The lowest band of a two-dimensional electron in a reversing magnetic field

H = −∂²/∂x² + (−i∂/∂y − A(x))² + V(x) acts in the continuum plane. The field B = A′ is −1 for x < 0, 0 for 0 < x < 0.5, 1 for 0.5 < x < 1 and 1 for x > 1, and A(0) = 0. V is −0.5 for 0 < x < 0.5 and −0.5 for 0.5 < x < 1, and otherwise 0. Enclose E, the bottom of the spectrum.

Bounds are rounded outwards (lower ones down, upper ones up), and the least values of G and the parabolas' minima are rounded down. Gaps come from the printed numbers.

Here A = −x, 0, x − 0.5 and x − 0.5 in turn. For ψ = e^(iky)f(x), the potential for f is (A − k)² + V, with lowest level E(k). The commutator of the two velocities gives H ≥ B + V ≥ −1. Dropping the field altogether gives −0.054.

From above, take f = 6 + x − x² on −2 < x < 3, and 0 elsewhere.
x | ∫f² | ∫f′² | ∫Af² | ∫A²f²
−2 to 0 | 496/15 | 62/3 | 292/15 | 1808/105
0 to 0.5 | 1141/60 | 1/6 | 0 | 0
0.5 to 1 | 1141/60 | 1/6 | 1801/384 | 521/336
1 to 3 | 496/15 | 62/3 | 36 | 944/21
The best k is ⟨A⟩ ≈ 0.5775, with energy 0.4000 + 0.6117 − 0.3335 − 0.1826 (the last from V), so E ≤ 0.496.

At k = 0.5, for any continuous F, expanding ∫(f′ + Ff)² ≥ 0 bounds E(k) by the least of G = F′ − F² + (A − 0.5)² + V.
x | F | G | least
below −1.5 | 0.11 + 0.9x | 1.1379 + 0.802x + 0.19x² | 0.291
−1.5 to −1.25 | 0.02 + 0.84x | 1.0896 + 0.9664x + 0.2944x² | 0.302
−1.25 to −1 | −0.03 + 0.8x | 1.0491 + 1.048x + 0.36x² | 0.301
−1 to −0.75 | −0.11 + 0.72x | 0.9579 + 1.1584x + 0.4816x² | 0.281
−0.75 to −0.5 | −0.17 + 0.64x | 0.8611 + 1.2176x + 0.5904x² | 0.280
−0.5 to −0.25 | −0.23 + 0.52x | 0.7171 + 1.2392x + 0.7296x² | 0.279
−0.25 to 0 | −0.27 + 0.36x | 0.5371 + 1.1944x + 0.8704x² | 0.292
0 to 0.25 | −0.27 + 0.6x | 0.2771 + 0.324x − 0.36x² | 0.277
0.25 to 0.5 | −0.26 + 0.56x | 0.2424 + 0.2912x − 0.3136x² | 0.295
0.5 to 0.75 | −0.36 + 0.76x | 1.1304 − 1.4528x + 0.4224x² | 0.278
0.75 to 1 | −0.54 + x | 1.2084 − 0.92x | 0.288
1 to 1.25 | −0.14 + 0.6x | 1.5804 − 1.832x + 0.64x² | 0.290
1.25 to 1.5 | −0.19 + 0.64x | 1.6039 − 1.7568x + 0.5904x² | 0.297
1.5 to 1.75 | −0.19 + 0.64x | 1.6039 − 1.7568x + 0.5904x² | 0.297
1.75 to 2 | −0.12 + 0.6x | 1.5856 − 1.856x + 0.64x² | 0.297
above 2 | −0.72 + 0.9x | 1.3816 − 0.704x + 0.19x² | 0.733
So E(0.5) ≥ 0.277, against an uncertified estimate of 0.359.

Outside −2.5 ≤ k ≤ 3, |A − k| ≥ 2.5 for 0 ≤ x ≤ 1. Any zero of A − k then has 2.5 magnetic lengths of uniform field on each side. Cut out with Neumann ends, that oscillator starts above 0.98|B|, and the potential is higher everywhere else, so E(k) ≥ 0.98. In between, E(k) − k² is a minimum of functions linear in k, so it's concave and lies above its chords. Fine step potentials bound E(k) at each node:
k | E(k) ≥ | parabola below E back to the last node (rounded) | its minimum
−2.5 | 8.017 | – | –
0.3 | 0.378 | k² − 0.5282k + 0.4465 | 0.376 at 0.26
0.5 | 0.359 | k² − 0.8950k + 0.5565 | 0.356 at 0.45
0.6 | 0.370 | k² − 0.9900k + 0.6040 | 0.359 at 0.5
1 | 0.528 | k² − 1.2050k + 0.7330 | 0.369 at 0.60
1.9 | 0.953 | k² − 2.4278k + 1.9558 | 0.482 at 1.21
3 | 0.999 | k² − 4.85818k + 6.57355 | 0.673 at 2.43
The weakest stretch, 0.3 to 0.5, gives E ≥ 0.356.

Finite elements at k = 0.465 give E ≤ 0.358657. Adding nodes where the bound is weakest, with each E(k) bounded to five places:
nodes | weakest k | lower | gap/max abs(B) | seconds
2 | 0.89 | −3.5 | 3.9 | 0.8
4 | 0.32 | 0.06 | 0.30 | 1
7 | 0.45 | 0.3566 | 0.0021 | 2
9 | 0.46 | 0.358590 | 6.7e-5 | 3
With 9 nodes, the parabolas stay above the unrounded upper bound outside [0.45, 0.5], so any minimizing k lies there.

At k = 0.465, ⟨x⟩ ≈ 0.32, ⟨(A − k)²⟩ ≈ 0.229 and E″ ≈ 1.4, and the regions hold 0.3490, 0.2247, 0.2111 and 0.2152 of the state (uncertified). The band dips at least 0.641 below the bulk Landau level 1.